Ground-state bootstrap of three coupled Kerr oscillators with one-photon driving

Bosonic modes a, b and c have, with no cut-off on the number of quanta,
  H = a†²a² − 2a†a + 3(a† + a) + b†²b² − 2b†b + 3(b† + b) + c†²c² − 2c†c + 3(c† + c) + 0.25(a†b + b†a) + 0.25(b†c + c†b) + 0.25(a†c + c†a).
Bound its lowest eigenvalue E₀ on both sides.

Bounds, including derived ones, are rounded outwards (lower ones down, upper ones up). Widths and growth factors come from the printed numbers, and keep two significant digits.

Means are taken in a ground state, averaged over (b, c) → (c, b), (a, b) → (b, a) and complex conjugation, so they are real. The equations of motion are
  [a, H] = 2a†a² − 2a + 0.25b + 0.25c + 3
  [b, H] = 2b†b² + 0.25a − 2b + 0.25c + 3
  [c, H] = 2c†c² + 0.25a + 0.25b − 2c + 3
Stationarity, ⟨[O, H]⟩ = 0, gives
  O = a: 2⟨a†a²⟩ − 2⟨a⟩ + 0.25⟨b⟩ + 0.25⟨c⟩ + 3 = 0
  O = a²: 4⟨a†a³⟩ − 2⟨a²⟩ + 0.5⟨ab⟩ + 0.5⟨ac⟩ + 6⟨a⟩ = 0
  O = ab: 2⟨a†a²b⟩ + 2⟨b†ab²⟩ + 0.25⟨a²⟩ − 4⟨ab⟩ + 0.25⟨ac⟩ + 0.25⟨b²⟩ + 0.25⟨bc⟩ + 3⟨a⟩ + 3⟨b⟩ = 0
  O = b: 2⟨b†b²⟩ + 0.25⟨a⟩ − 2⟨b⟩ + 0.25⟨c⟩ + 3 = 0
  O = c: 2⟨c†c²⟩ + 0.25⟨a⟩ + 0.25⟨b⟩ − 2⟨c⟩ + 3 = 0
No operator lowers the ground energy, so ⟨O†[H, O]⟩ ≥ 0:
  O = a: −2⟨a†²a²⟩ + 2⟨a†a⟩ − 0.25⟨b†a⟩ − 0.25⟨c†a⟩ − 3⟨a⟩ ≥ 0
  O = a†: 2⟨a†²a²⟩ + 2⟨a†a⟩ + 0.25⟨b†a⟩ + 0.25⟨c†a⟩ + 3⟨a⟩ − 2 ≥ 0
  O = a†a: −0.25⟨b†a⟩ − 0.25⟨c†a⟩ − 3⟨a⟩ ≥ 0
  O = a†b: 2⟨a†²b†a²b⟩ − 2⟨a†b†²ab²⟩ − 0.25⟨a†b†a²⟩ + 4⟨a†b†ab⟩ − 0.25⟨a†c†ab⟩ + 0.25⟨b†²ab⟩ + 0.25⟨b†c†ab⟩ − 2⟨b†²b²⟩ − 3⟨a†ab⟩ + 3⟨b†ab⟩ − 0.25⟨b†a⟩ − 0.25⟨c†b⟩ − 3⟨b⟩ ≥ 0

By themselves, squares O†O with O above degree 2 add nothing, since their leading terms can't cancel. They count in the rows that impose both ⟨O†O⟩ ≥ 0 and ⟨O†[H, O]⟩ ≥ 0. The table has the least and greatest ⟨H⟩ that the constraints allow, for all O up to a degree, from exactly checked semidefinite duals. The width between them is relative to 2.48, the best upper bound's gain over the best coherent state, whose energy is about −22.540.

constraints | free moments | lower | upper | width | seconds
squares only | 28 | −25.0272 | none | — | 0.09
both, degree 2 | 44 | −25.0270 | −23.52 | 0.61 | 0.2
both, degree 3 | 155 | −25.0176478 | −25.01723 | 1.7×10⁻⁴ | 8

A trial state with 18 oscillator states a mode gives E₀ ≤ −25.0176435. With constraints left out at degree 3, each bound's distance from the opposite end of the best interval, [−25.0176478, −25.0176435], grows by the factor in brackets:

restriction | lower | upper
O above degree 2 only annihilates | −25.0225 (×1100) | −24.945 (×170)
O above degree 2 has at most one creation operator | −25.0210 (×780) | −24.970 (×110)
no O above degree 2 mixes modes | −25.01786 (×50) | −25.0106 (×17)
⟨O†[H, O]⟩ ≥ 0 only to degree 2, stationarity kept | −25.0188 (×270) | −24.997 (×49)
⟨O†O⟩ only to degree 2 | −25.0229 (×1200) | −24.963 (×130)

With ⟨H⟩ at most the trial state's energy, the constraints bound other means, beside uncertified values.

mean of | certified at degree 3 | an optimum with squares only
a†a | [2.14302, 2.14305] | 2.14
a†²a² | [3.28228, 3.28233] | 3.28
a† + a | [−2.75738, −2.75735] | −2.76
a†² + a² | [2.93431, 2.93433] | 2.92
a†b + b†a | [3.74655, 3.74662] | 3.74
a†b† + ab | [3.87554, 3.87561] | 3.87
a†b†ab | [4.64240, 4.64247] | 4.65

The best coherent state, rounded to a = −1.4, b = −1.4 and c = −1.4, gives E₀ ≤ −22.495. The ratio ⟨a†²a²⟩/⟨a†a⟩² is in [0.7146, 0.7148], so the number distribution is narrower than Poisson's. The variance of a + a† is in [0.6172, 0.6175], below the vacuum's 1. The covariance of a†a and b†b is positive, in [0.04973, 0.04994].